Forces and potentials from energy bounds for ¹Ag, ³Bu and ¹Bu in He₄⁶⁺ (trans chain, R = 1.25 bohr)

Two electrons move in the continuum around fixed nuclei: He(1), He(2), He(3) and He(4) form a chain with bonds R, bond angles of 120° and a dihedral angle of 180°, where R = 1.25. In atomic units Ĥ = h₁ + h₂ + 1/r₁₂, with h = −∇²/2 − 2/r_He(1) − 2/r_He(2) − 2/r_He(3) − 2/r_He(4). Energies omit the nuclear repulsion, 3·4/1.25 + 2·4/2.165 + 4/3.307 ≈ 14.505. The point group is C2h, with He(1) at (1.25, 1.08, 0), He(2) at (0.63, 0, 0), He(3) at (−0.63, 0, 0) and He(4) at (−1.25, −1.08, 0). In each of the sectors ¹Ag (totally symmetric), ³Bu (transforming like x) and ¹Bu, the levels are E₀ ≤ E₁ ≤ …, with each multiplet counted once. What does an enclosure of E₀ prove about the exact state?

Bounds are rounded outwards (lower ones and ρ down, upper ones up), and the factor 2λ + 2c − s is rounded up. Relative widths come from the printed numbers.

Certified lower bounds on the levels of h include −6.530 (1ag), −5.664 (1bu), −4.723 (2ag) and −4.438 (2bu). Their sums bound the levels of Ĥ, as the repulsion is positive. Bazley's projection, 1/r₁₂ ≥ (Q r₁₂ Q)⁻¹ with Q spanned by the pairs of 27 orbitals, restores part of it:

sector | some low configurations without repulsion | Bazley's E₀ ≥ | Bazley's E₁ ≥
¹Ag | (1ag)² −13.060, (1bu)² −11.328, 1ag 2ag −11.253 | −12.117 | −10.654
³Bu | 1ag 1bu −12.194, 1ag 2bu −10.968, 1bu 2ag −10.387 | −11.594 | −10.322
¹Bu | 1ag 1bu −12.194, 1ag 2bu −10.968, 1bu 2ag −10.387 | −11.204 | −10.155

A normalized ψ of K correlated Gaussians has λ = ⟨Ĥ⟩ and r = (Ĥ − λ)ψ. Even with half its kinetic energy, h is certified to stay above −9.2. So with T the electrons' kinetic energy and any s > 0, Ĥ + c ≥ (T + s)/2 for c = 18.4 + s/2. Given ρ ≤ E₁ and μ ≥ ⟨r|(Ĥ + c)⁻¹|r⟩, the weighted Temple inequality bounds λ − E₀ by ε = μ(ρ + c)/(ρ − λ). Where Bazley's bound on E₀ is closer, ε is the distance to that. The part χ of ψ orthogonal to the exact state lies above ρ and has ⟨χ|Ĥ − E₀|χ⟩ ≤ ε, so ‖χ‖² ≤ b = ε/(ρ − λ) and ⟨χ|T|χ⟩ ≤ τ = 2ε + (2λ + 2c − s)b. By hydrogen's inequality ⟨χ|1/r|χ⟩ ≤ ‖χ‖‖∇χ‖, its 1/r₁₂ is at most √(bτ), and its Σ1/r over both electrons twice that. For an operator A ≥ 0, √⟨A⟩ obeys the triangle inequality, so the exact mean lies between the two values (√⟨ψ|A|ψ⟩ ± √⟨χ|A|χ⟩)², once the larger is divided by 1 − b. Each step is rounded outwards, with μ covering the rounding of λ, and each ± has one more unit in its last digit for the rounding of the root before it.

¹Ag has ρ = −10.654, s = 2 and c = 19.4. Some smaller bases give:

K | λ | μ | ε | b | τ | √(T in ψ) ± √τ | exact T
32 | −12.0702 | 0.00580 | 0.0359 | 0.0254 | 0.394 | 1.966 ± 0.629 | [1.7, 7.0]
64 | −12.07219 | 0.000908 | 0.00560 | 0.00395 | 0.0613 | 1.967 ± 0.249 | [2.9, 5.0]
128 | −12.072491 | 0.000105 | 0.000648 | 0.000457 | 0.00709 | 1.9670 ± 0.0844 | [3.54, 4.22]

At K = 256 (82 s), λ = −12.0725245 and μ = 1.28×10⁻⁵. Rounding up, ε = 0.0000790, b = 0.0000790/1.4185245 = 5.57×10⁻⁵, τ = 2·0.0000790 + 12.66·5.57×10⁻⁵ = 0.000864 and √(bτ) = 0.000220.

A | mean in ψ | its root ± √(bound in χ) | exact mean | relative width
T | 3.86930 | 1.9671 ± 0.0295 | [3.75, 3.99] | 6.2%
1/r₁₂ | 0.86983 | 0.9326 ± 0.0150 | [0.841, 0.898] | 6.6%
Σ1/r_He(1) | 1.45693 | 1.2070 ± 0.0211 | [1.40, 1.51] | 7.6%
Σ1/r_He(2) | 2.74598 | 1.6571 ± 0.0211 | [2.67, 2.82] | 5.5%

³Bu has ρ = −10.322, s = 5 and c = 20.9. Some smaller bases give:

K | λ | μ | ε | b | τ | √(T in ψ) ± √τ | exact T
32 | −11.5816 | 0.00424 | 0.0124 | 0.00985 | 0.160 | 2.135 ± 0.401 | [3.0, 6.5]
64 | −11.58329 | 0.000646 | 0.00542 | 0.00430 | 0.0695 | 2.135 ± 0.265 | [3.4, 5.8]
128 | −11.583524 | 7.18×10⁻⁵ | 0.000603 | 0.000478 | 0.00773 | 2.1353 ± 0.0881 | [4.19, 4.95]

At K = 256 (81 s), λ = −11.5835488 and μ = 9.23×10⁻⁶. Rounding up, ε = 0.0000774, b = 0.0000774/1.2615488 = 6.14×10⁻⁵, τ = 2·0.0000774 + 13.64·6.14×10⁻⁵ = 0.000993 and √(bτ) = 0.000247.

A | mean in ψ | its root ± √(bound in χ) | exact mean | relative width
T | 4.55965 | 2.1353 ± 0.0317 | [4.42, 4.70] | 6.1%
1/r₁₂ | 0.58295 | 0.7635 ± 0.0159 | [0.558, 0.608] | 8.6%
Σ1/r_He(1) | 1.68020 | 1.2962 ± 0.0224 | [1.62, 1.74] | 7.1%
Σ1/r_He(2) | 2.50133 | 1.5816 ± 0.0224 | [2.43, 2.58] | 6.0%

¹Bu has ρ = −10.155, s = 5 and c = 20.9. Some smaller bases give:

K | λ | μ | ε | b | τ | √(T in ψ) ± √τ | exact T
32 | −11.1465 | 0.00671 | 0.0575 | 0.0580 | 0.957 | 2.079 ± 0.980 | [1.2, 10.0]
64 | −11.1492 | 0.00116 | 0.0126 | 0.0127 | 0.210 | 2.080 ± 0.460 | [2.6, 6.6]
128 | −11.14969 | 0.000131 | 0.00142 | 0.00143 | 0.0236 | 2.080 ± 0.155 | [3.7, 5.1]

At K = 256 (90 s), λ = −11.149736 and μ = 1.69×10⁻⁵. Rounding up, ε = 0.000183, b = 0.000183/0.994736 = 0.000184, τ = 2·0.000183 + 14.51·0.000184 = 0.00304 and √(bτ) = 0.000748.

A | mean in ψ | its root ± √(bound in χ) | exact mean | relative width
T | 4.32780 | 2.0803 ± 0.0553 | [4.10, 4.57] | 11%
1/r₁₂ | 0.90055 | 0.9490 ± 0.0275 | [0.84, 0.96] | 13%
Σ1/r_He(1) | 1.71712 | 1.3104 ± 0.0388 | [1.61, 1.83] | 13%
Σ1/r_He(2) | 2.37741 | 1.5419 ± 0.0388 | [2.25, 2.50] | 11%

The total energy E is E₀ ∈ [λ − ε, λ] plus the centres' own [14.5045, 14.5046]. The virial theorem gives the force on a uniform stretch, −R dE/dR = E + ⟨T⟩:

state | E | E + ⟨T⟩ | dE/dR | the frame tends to
¹Ag | [2.4318, 2.4321] | [6.1818, 6.4221] | [−5.14, −4.94] | expand
³Bu | [2.9208, 2.9211] | [7.3408, 7.6211] | [−6.10, −5.87] | expand
¹Bu | [3.3545, 3.3549] | [7.4545, 7.9249] | [−6.34, −5.96] | expand

The exact means are ordered (with overlapping ones in braces) as follows.
T: ¹Ag < {¹Bu, ³Bu}
1/r₁₂: ³Bu < {¹Bu, ¹Ag}
Σ1/r_He(1): ¹Ag < {¹Bu, ³Bu}
Σ1/r_He(2): {¹Bu, ³Bu} < ¹Ag